Ground-state phase diagram of the Ising model on the triangular lattice

The infinite triangular lattice consists of the integer points (x, y), with metric R² = x² + xy + y². Each site has a spin σ = ±1, and H = Σ J σᵢσⱼ, counting each pair once, with couplings labelled by symmetry class.

class | R² | example | pairs per site
1 | 1 | (0,0) to (1,0) | 3
3 | 4 | (0,0) to (2,0) | 3
6 | 12 | (0,0) to (2,2) | 3

Bound the ground-state energy per site, E₀, for all real J₁, J₃ and J₆.

With spatial averages C = ⟨σᵢσⱼ⟩, the energy per site is E = 3J₁C₁ + 3J₃C₃ + 3J₆C₆. An inequality that holds in every state of a small cluster can be averaged over all the cluster's symmetry images. That makes it a linear constraint on these moments in any configuration, periodic or not. Below, a, b, c, … are the values on a cluster's sites, in order, and brackets give the classes of their pairs.

On the straight row a (0,0), b (1,0), c (2,0) [ab, bc in class 1; ac in 3], ⟨(a−b+c)²⟩ = 3 − 4C₁ + 2C₃ ≥ 1, as the sum is odd, so L₁ = 1 − 2C₁ + C₃ ≥ 0.
On the triangle a (−2,0), b (0,0), c (0,2) [ab, bc in 3; ac in 6], (a−b+c)² ≥ 1 gives L₂ = 1 − 2C₃ + C₆ ≥ 0.
On (2,−2), (−2,0), (0,2) [all pairs in class 6], (a+b+c)² ≥ 1 gives L₃ = 1 + 3C₆ ≥ 0.
On (0,0), (2,0), (0,2) [all pairs in class 3], (a+b+c)² ≥ 1 gives L₄ = 1 + 3C₃ ≥ 0.
On (0,0), (1,0), (0,1) [all pairs in class 1], (a+b+c)² ≥ 1 gives L₅ = 1 + 3C₁ ≥ 0.
On a (1,−1), b (2,−1), c (3,−1), d (0,0), e (1,0), f (2,0), g (3,0), k (−1,1), l (0,1), m (2,1), o (3,1), p (−1,2), r (0,2), s (1,2), t (2,2), u (−1,3), v (0,3), w (1,3), add these lines, whose means follow the arrows:
  −2(ab + ad + ae + bc + cf + cg + dk + go + kl + kp + mo + ot + pu + ru + sw + tw + uv + vw) − 3(be + bf + de + dl + fg + gm + lp + mt + pr + rv + st + sv) − 4(ef + el + fm + lr + ms + rs) → −96C₁
  4(es + fr + lm) + 3(bl + bm + df + dr + eg + ep + ft + gs + lv + mv + ps + rt) + ac + ak + co + ku + ow + uw → 54C₃
  −2(ao + au + ck + cw + kw + ou) → −12C₆
  af + al + ce + cm + ek + fo + kr + lu + mw + os + rw + su − 2(em + er + fl + fs + ls + mr) → 0, in a further class 2, with R² = 3
  am + ar + cl + cs + eo + eu + fk + fw + ks + lw + mu + or − (br + bs + dm + ds + et + ev + fp + fv + gl + gr + lt + mp) → 0, in a further class 4, with R² = 7
Over 2¹⁸ states the least sum is −54, so L₆ = 9 − 16C₁ + 9C₃ − 2C₆ ≥ 0.
On a cluster of 19 sites, optimized weights (not listed), checked on all 2¹⁹ states, give L₇ = 71 − 120C₁ + 70C₃ − 21C₆ ≥ 0.

These, with the obvious 1 − C₆ ≥ 0, enclose a polytope with 10 vertices. As E is linear, its least value at a vertex bounds E₀ from below.

vertex | k with Lₖ = 0 | C₁ | C₃ | C₆ | E
I | 1, 2, 6, 7 | 1 | 1 | 1 | 3J₁ + 3J₃ + 3J₆
II | 2, 5 | −1/3 | 1 | 1 | 3J₃ + 3J₆ − J₁
III | 4, 5 | −1/3 | −1/3 | 1 | 3J₆ − J₁ − J₃
IV | 1, 3, 4 | 1/3 | −1/3 | −1/3 | J₁ − J₃ − J₆
V | 3, 4, 5 | −1/3 | −1/3 | −1/3 | −J₁ − J₃ − J₆
VI | 1, 2, 3 | 2/3 | 1/3 | −1/3 | 2J₁ + J₃ − J₆
VII | 1, 4, 6 | 1/3 | −1/3 | 1/3 | J₁ − J₃ + J₆
VIII | 2, 3, 5 | −1/3 | 1/3 | −1/3 | J₃ − J₁ − J₆
IX | 4, 7 | 2/9 | −1/3 | 1 | (2J₁ − 3J₃ + 9J₆)/3
X | 4, 6, 7 | 23/72 | −1/3 | 4/9 | (23J₁ − 24J₃ + 32J₆)/24

Periodic structures realize these:
I: σ = +1 everywhere.
II: σ = −1 only where y ≡ 0 mod 2 (2-site cell).
III: σ = +1 only where x − y ≡ 0 mod 3 (3-site √3×√3 cell).
IV: σ = −1 only where y ≡ 0, 1 mod 4 (4-site cell).
V: σ = −1 only where x − y ≡ 0, 1 mod 4 (4-site cell).
VI: σ = −1 only where y ≡ 0, 1, 2, 3 mod 8 (8-site cell).
VII: σ = −1 only where x − y ≡ 0, 1, 2, 3 mod 8 (8-site cell).
VIII: σ = −1 only where 3x − y ≡ 0, 1, 3, 6 mod 8 (8-site cell).
IX: σ = +1 only at (0,0), (2,1), (1,2), (1,3), with periods (2,2), (−2,4) (12-site 2√3×2√3 cell).

No structure was found for X, so the bounds do not meet everywhere. At J₁ = −136, J₃ = 82, J₆ = −23, for example, X and IX give −243 ≤ E₀ ≤ −725/3, a gap of 0.24% of the range of the realized vertices' energies, −725/3 to 313. A realized vertex is a ground state wherever no adjacent vertex (in brackets) is lower, for example:
III: J₃ ≥ 0 (II), J₆ ≤ 0 (V), J₁ ≥ 0 (IX).
IV: J₁ ≤ 0 (V), J₁ + 2J₃ ≥ 0 (VI), J₆ ≥ 0 (VII).
V: J₆ ≥ 0 (III), J₁ ≥ 0 (IV), J₃ ≥ 0 (VIII).
VI: J₁ + 2J₃ + 4J₆ ≥ 0 (I), J₁ + 2J₃ ≤ 0 (IV), J₁ ≤ 0 (VIII).
VII: J₁ + 2J₃ + J₆ ≥ 0 (I), J₆ ≤ 0 (IV), 8J₆ ≥ J₁ (X).
VIII: J₃ + 2J₆ ≥ 0 (II), J₃ ≤ 0 (V), J₁ ≥ 0 (VI).
IX: 7J₁ + 12J₃ ≥ 0 (I), J₁ ≤ 0 (III), 7J₁ ≥ 40J₆ (X).

The last table starts from the box in which each moment has its own range, and admits the Lₖ by cluster size. It counts the region's vertices and those that a structure realizes. The searches whose results were kept took 2 s.

inequalities | vertices | realized | relative volume
none | 8 | 1 | 6.56
up to 3 sites | 8 | 7 | 1.01
up to 18 sites | 9 | 8 | 1.003
up to 19 sites | 10 | 9 | 1.000